A three-state model of the dipole moment μ_z of the cyano radical, bounded by hand

The cyano radical, CN, has a bond of 1.16 Å, with z pointing from C to N. Take the Coulomb Hamiltonian Ĥ of 9 electrons (4 more are frozen) in 8 orbitals: 3σ² 4σ² 1π⁴ 5σ¹ of Hartree–Fock (ROHF) in cc-pVTZ, and the 3 virtual combinations closest to the STO-3G space. A is the dipole moment μ_z, Σqz over all charges q, about the centre of nuclear charge (in D).

Keep only the ROHF determinant Φ and the normalized parts 1π² → 2π² of ĤΦ and 1π → 2π of AΦ. In that order, rounding defines a finite model. With rows separated by semicolons, the energy above Φ's, in 0.01 Eh, is
H = [0, 32, 0; 32, 131, 5; 0, 5, 79],
and A = −2.269 + 0.1B, with
B = [0, 0, 55; 0, 13, 66; 55, 66, 6].
Enclose ⟨B⟩ in the lowest eigenvector ψ of H, whose eigenvalue is E₀. Bounds are rounded outwards.

The bounds on s² and 2sΔ, and the second proof's energy U, are rounded up before they are used. Widths and the percentage come from the printed numbers.

Without its first row and column, H has Gershgorin discs that start at 131 − 5 = 126 and 79 − 5 = 74. By interlacing, its second eigenvalue is at least β = 74. The discs of B give −115 ≤ B ≤ 127. A trial vector with mean energy U and variance σ² is within an angle of ψ whose sine s obeys s² ≤ σ²/(σ² + (β − U)²). If B has mean b and variance Δ² in it, splitting ψ along and across it gives b − 2sΔ − s²(b + 115) ≤ ⟨B⟩ ≤ b + 2sΔ + s²(127 − b).

Φ itself has U = b = 0, σ² = 32² = 1024 and Δ² = 55² = 3025. So s² ≤ 1024/(1024 + 74²) ≈ 0.158, 2sΔ ≤ 43.8, and ⟨B⟩ lies in [−62, 64].

First-order perturbation theory gives (1, −32/131, 0/79), and 20 times that rounds to v = (20, −5, 0). Then v·v = 425, Hv = (−160, −15, −25) and Bv = (0, −65, 770), so U = −3125/425 ≈ −7.35294, σ² = 26450/425 − U² ≈ 8.1696, b = 325/425 ≈ 0.765 and Δ² = 597125/425 − b² ≈ 1404. So s² ≤ 8.1696/(8.1696 + 81.353²) ≈ 0.00124, 2sΔ ≤ 2.64, and ⟨B⟩ lies in [−2.1, 3.6].

Correcting each entry but the first by its residual over H_ii − U gives (20, −5 + 51.8/138.4, 25/86.4), and 5 times that rounds to v = (100, −23, 1). Then v·v = 10530, Hv = (−736, 192, −36) and Bv = (55, −233, 3988), so U = −78052/10530 ≈ −7.412346, σ² = 579856/10530 − U² ≈ 0.12418, b = 14847/10530 ≈ 1.410 and Δ² = 15961458/10530 − b² ≈ 1514. So s² ≤ 0.12418/(0.12418 + 81.412²) ≈ 1.88×10⁻⁵, 2sΔ ≤ 0.338, and ⟨B⟩ lies in [1.06, 1.76].

Correcting each entry but the first by its residual over H_ii − U gives (100, −23 − 21.5/138.4, 1 + 28.6/86.4), and 5 times that rounds to v = (500, −116, 7). Then v·v = 263505, Hv = (−3712, 839, −27) and Bv = (385, −1046, 19886), so U = −1953513/263505 ≈ −7.41357090, σ² = 14483594/263505 − U² ≈ 0.0041247, b = 453038/263505 ≈ 1.719 and Δ² = 396695337/263505 − b² ≈ 1503. So s² ≤ 0.0041247/(0.0041247 + 81.414²) ≈ 6.23×10⁻⁷, 2sΔ ≤ 0.0612, and ⟨B⟩ lies in [1.65, 1.79].

A second proof needs no gap. If H + λB − L is positive, its mean in ψ gives λ⟨B⟩ ≥ L − E₀ ≥ L − U, with U = −7.41357 from the last v. Each L is just under the lowest eigenvalue of H + λB, found numerically, at the best of 12 round λ of each sign. For λ = 0.002 and L = −7.41034 that matrix is [7.41034, 32, 0.11; 32, 138.43634, 5.132; 0.11, 5.132, 86.42234]. Eliminating from the last row up, exactly but shown rounded, leaves [7.4102, 31.993468; 31.993468, 138.131588], and finally 7.4102 − 31.993468²/138.131588 ≈ 5×10⁻⁶. All pivots are positive, so ⟨B⟩ ≥ (−7.41034 + 7.41357)/0.002 = 1.615.

For λ = −0.002 and L = −7.41704 that matrix is [7.41704, 32, −0.11; 32, 138.39104, 4.868; −0.11, 4.868, 86.40504]. Eliminating from the last row up, exactly but shown rounded, leaves [7.4169, 32.006197; 32.006197, 138.11678], and finally 7.4169 − 32.006197²/138.11678 ≈ 1×10⁻⁵. All pivots are positive, so ⟨B⟩ ≤ (−7.41704 + 7.41357)/(−0.002) = 1.735.

The second proof's interval is about as wide as the overlap of the first's intervals. Together they put ⟨B⟩ in [1.65, 1.735], and this model's ⟨A⟩ in [−2.104, −2.0955] D. Diagonalization (uncertified) gives E₀ = −7.41361, a second eigenvalue of 78.6 against β = 74, and ⟨B⟩ = 1.673, of whose size the width is 5.1%. With all ²A₁ states of these orbitals, ⟨A⟩ would be −1.67; the bounds cover neither the truncation nor the rounding.